Quantum free energy of scalar vibrations on the simple cubic lattice with two types of bond at T = 1/8

The infinite simple cubic lattice has sites A and B in each cell (r₁,r₂,r₃). With a bare letter meaning cell 0, the bonds of type 1 are the translates of A–A(0,1,0), A–A(0,0,1), A–B and A–B(−1,0,0); those of type 2 are the translates of B–B(0,1,0) and B–B(0,0,1). Each site has one displacement u, with mass 1. Bonds have energy ½κ(u − u′)², with κ = 3 on type 1 and 1 on type 2. With ħ and Boltzmann's constant 1, bound W, the excess of the quantum over the classical free energy per mode.

Bounds are rounded outwards (lower ones down, upper ones up), and the gaps between them come from the printed numbers.

W is the mean of g = T ln(sinh y/y), y = 4√x, over the eigenvalues x = ω² of D, the matrix of force constants. As a sum of T ln(1 + x/ν²) over Matsubara frequencies ν, g(x) has derivatives of alternating sign. The absolute entries of D map the site weights (3, 1) to (96, 32), at most 32 times as much, so x ≤ 32.

Summing the squares in a row of Dᵏ gives the diagonal of D²ᵏ.
At A, D²: 18² + 6×3² = 378; D⁴: 378² + 4×108² + 2×84² + 4×18² + 8×12² + 6×9² = 206586; D⁶: 8604² + 4×3285² + 2×2049² + 4×972² + 8×528² + 4×486² + 2×414² + 8×81² + 8×78² + 8×63² + 8×39² + 6×27² = 133036956.
At B, D²: 10² + 2×3² + 4×1² = 122; D⁴: 122² + 2×84² + 4×20² + 8×12² + 2×9² + 4×2² + 4×1² = 31930; D⁶: 2×2049² + 1804² + 8×528² + 4×399² + 2×342² + 8×78² + 4×60² + 8×45² + 8×39² + 4×30² + 2×27² + 8×3² + 4×1² = 14848796.

For k = 0, 1, …, the moments mₖ = ⟨xᵏ⟩ begin 1, 14, 250, 5204, 119258, 2907484, 73942876, 1939153048. The means of (32 − x)xᵏ begin 18, 198, 2796, 47270, 908772, 19096612.

A Gauss, Radau or Lobatto rule replaces the spectrum by a few weighted nodes with the same moments up to order K, fixing none, one or both ends of x's range as nodes. The others are the roots of a polynomial that is orthogonal under the weight which vanishes at those ends. The rule integrates a Hermite interpolant of g, whose remainder has one sign, so rules with a node at 0 give lower bounds and the others upper bounds.
K = 1: Lobatto gives (9/16) g(0) + (7/16) g(32), so W ≥ 1.028.
   Gauss gives g(14), so W ≤ 1.446.
K = 2: Radau gives (27/125) g(0) + (98/125) g(125/7), so W ≥ 1.311.
   Radau gives (6/7) g(11) + (1/7) g(32) ≈ 1.0702 + 0.3360, so W ≤ 1.407.
K = 3: Lobatto gives (927/7456) g(0) + 0.78425 g(466/33) + (863/9440) g(32) ≈ 0 + 1.1399 + 0.2150, so W ≥ 1.354.
   Gauss, from the roots of 9x² − 284x + 1726, gives 0.61757 g((142 − √4630)/9) + 0.38243 g((142 + √4630)/9) ≈ 0.6433 + 0.7491, so W ≤ 1.393.
K = 4: Radau, from the roots of 2589x² − 92153x + 683221, gives 0.05903 g(0) + 0.6594 g(10.53) + 0.2816 g(25.07) ≈ 0 + 0.801 + 0.575, so W ≥ 1.376.
   Radau, from the roots of 309x² − 8257x + 42829, gives 0.4954 g(7.044) + 0.45744 g(19.678) + 0.04716 g(32) ≈ 0.468 + 0.811 + 0.111, so W ≤ 1.390.
K = 5: Lobatto, from the roots of 385461x² − 11942484x + 76618403, gives 0.03763 g(0) + 0.5775 g(9.072) + 0.35225 g(21.910) + 0.03258 g(32) ≈ 0 + 0.6400 + 0.6649 + 0.0766, so W ≥ 1.3815.
   Gauss, from the roots of 40329x³ − 1920282x² + 25941005x − 92975686, gives 0.34108 g(5.7042) + 0.477737 g(15.0419) + 0.181187 g(26.8694) ≈ 0.28153 + 0.72130 + 0.38523, so W ≤ 1.3881.

Gaps are relative to the last row's midpoint, W ≈ 1.39, and some odd K are skipped.
K | W ≥ | W ≤ | gap/W
6 | 1.3842 | 1.3875 | 0.24%
7 | 1.3851 | 1.3871 | 0.14%
8 | 1.3858 | 1.3869 | 0.079%
10 | 1.38632 | 1.38672 | 0.029%
12 | 1.38648 | 1.38665 | 0.012%
14 | 1.386548 | 1.386619 | 0.0051%
16 | 1.386574 | 1.386607 | 0.0024%
These rules and 16 exact moments took 0.1 s. The Wigner–Kirkwood series begins 14/3 − 400/9 + 2664448/2835 − 122120192/4725 ≈ −24945, with growing terms. Over a range of T, K = 8 gives:
T | W ≥ | W ≤
1/2 | 0.833793 | 0.833800
1/4 | 1.14520 | 1.14545
1/8 | 1.3858 | 1.3869
1/16 | 1.5489 | 1.5510
1/32 | 1.6518 | 1.6546

The derivatives of √x and ln x alternate too, so the K = 16 rules put the zero-point energy per mode at 1.80067 ≤ ⟨ω⟩/2 ≤ 1.80107. For the classical free energy T⟨ln(ω/T)⟩ they give only the upper bound 0.4145, since the lower rule has a node at ω = 0.